A donor in a parabolic wire and a parallel magnetic field

The confinement has ω_x = 0.5 and ω_y = 2, and B = 1 lies along z. In effective atomic units and without spin, H = ½(p + A)² + 0.125x² + 2y² − 1/r, with A = (−0.8y, 0.2x, 0). Enclose E, the lowest level with odd parity under (x, y) → (−x, −y) and even parity under z → −z, in the 3D continuum.

Bounds, including intermediate ones, are rounded outwards (lower ones down, upper ones up). Gaps and percentages come from the printed numbers.

Expanded, H = H₀ − 1/r with H₀ = ½p² + 0.145x² + 2.32y² + 0.2x p_y − 0.8y p_x. Its normal modes have Ω⁴ − 5.25Ω² + 1 = 0, or Ω = 0.4449 and 2.248, with one quantum of 0.4449 for the odd parity, and motion along z is free. So its spectrum in the sector starts at E₀ ≈ 1.791.

By the diamagnetic inequality, 0.295(p + A)² − 1/r ≥ −0.5/0.59. The rest of H is at least 1.1302, so E ≥ 0.2827. Giving 0.16p² to the attraction puts its level n = 2 at −0.125/0.32. Then H₀ − 0.16p² has Ω⁴ − 3.672Ω² + 0.3954 = 0, or Ω = 0.3332 and 1.887, with one quantum of 0.3332 for the odd parity, so it's at least 1.4433. Together, E ≥ 1.0526. From above, the trial function r e^(−λr) with nℓ, m = 2p, −1 has ⟨H⟩ = 0.5λ² − 0.5λ − 0.5 + 7.395/λ², and λ = 2.1 gives E ≤ 2.3319.

To prove E ≥ ε, show that H − ε has no negative eigenvalue. For a share t of the kinetic energy, write H − ε = [t(p² + λ²)/2 − 1/r] + W. The bracket is diagonal in the Sturmians, which are Coulomb functions with the common exponent λ and ⟨1/r⟩ = 1. Its entries are tλn − 1, with n = radial nodes + ℓ + 1, so only the first few are negative. If W ≥ 0, then W ≥ WP(PWP)⁻¹PW for any projector P (Aronszajn), and with P on a few Sturmians that leaves a finite matrix.

Now P takes all Sturmians with n ≤ N. The upper bound is Rayleigh–Ritz's in the same shells, with its own λ, and both are checked in interval arithmetic.
N | functions | λ | t | lower | upper | gap/binding | seconds, given λ
2 | 2 | 2.3 | 0.181 | 1.11 | 1.88 | 1.4 | 0.04
3 | 4 | 1.8 | 0.24 | 1.14 | 1.70 | 1.0 | 0.04
4 | 10 | 2.5 | 0.146 | 1.184 | 1.40 | 0.40 | 0.05
6 | 28 | 3 | 0.104 | 1.216 | 1.287 | 0.13 | 0.03
8 | 60 | 3 | 0.1 | 1.234 | 1.2618 | 0.052 | 0.05
11 | 140 | 3 | 0.098 | 1.2468 | 1.2549 | 0.015 | 0.1
15 | 336 | 4 | 0.06 | 1.2511 | 1.25249 | 0.0026 | 0.7
17 | 480 | 4 | 0.0599 | 1.25178 | 1.25229 | 9.5e-4 | 3
With E₀ ≈ 1.791195, the binding energy obeys 0.53890 ≤ E₀ − E ≤ 0.53942, and relative gaps use its lower end. The earlier lower bounds fall short of the best upper one by 180% (diamagnetic inequality) and 37% (shared kinetic energy). For a host like GaN (mass 0.22, permittivity 9.5) the energy unit is 66.3 meV, so this level lies about 35.7 meV below E₀ at 126 T.

Keeping only the lowest angular momenta, at N = 11 and the same λ, with t searched afresh:
max ℓ | its weight in ψ at N = 17 (uncertified) | lower | upper
1 | 0.8233 | 1.15 | 1.64
3 | 0.1436 | 1.203 | 1.346
5 | 0.0263 | 1.228 | 1.279
7 | 0.0053 | 1.240 | 1.2601

The best Ritz function's moments (uncertified), with the first trial's in brackets, are ⟨1/r⟩ ≈ 0.669 (1.05), ⟨x²⟩ ≈ 2.03 (0.680), ⟨y²⟩ ≈ 0.258 (0.680), ⟨z²⟩ ≈ 1.46 (0.340) and ⟨L_z⟩ ≈ −0.521 (−1.00).

Other levels, bounded the same way:
sector | level | lower | upper | level − E ≥ | ≤
even m, even in z | 1 | 0.28588 | 0.28592 | −0.96641 | −0.96586

Varying a factor on the confining frequencies:
factor | E₀ | binding at least | at most
0.3 | 0.7017 | 0.44163 | 0.44170
0.7 | 1.291 | 0.49133 | 0.49179
1 | 1.791 | 0.53890 | 0.53942
1.4 | 2.477 | 0.5982 | 0.6009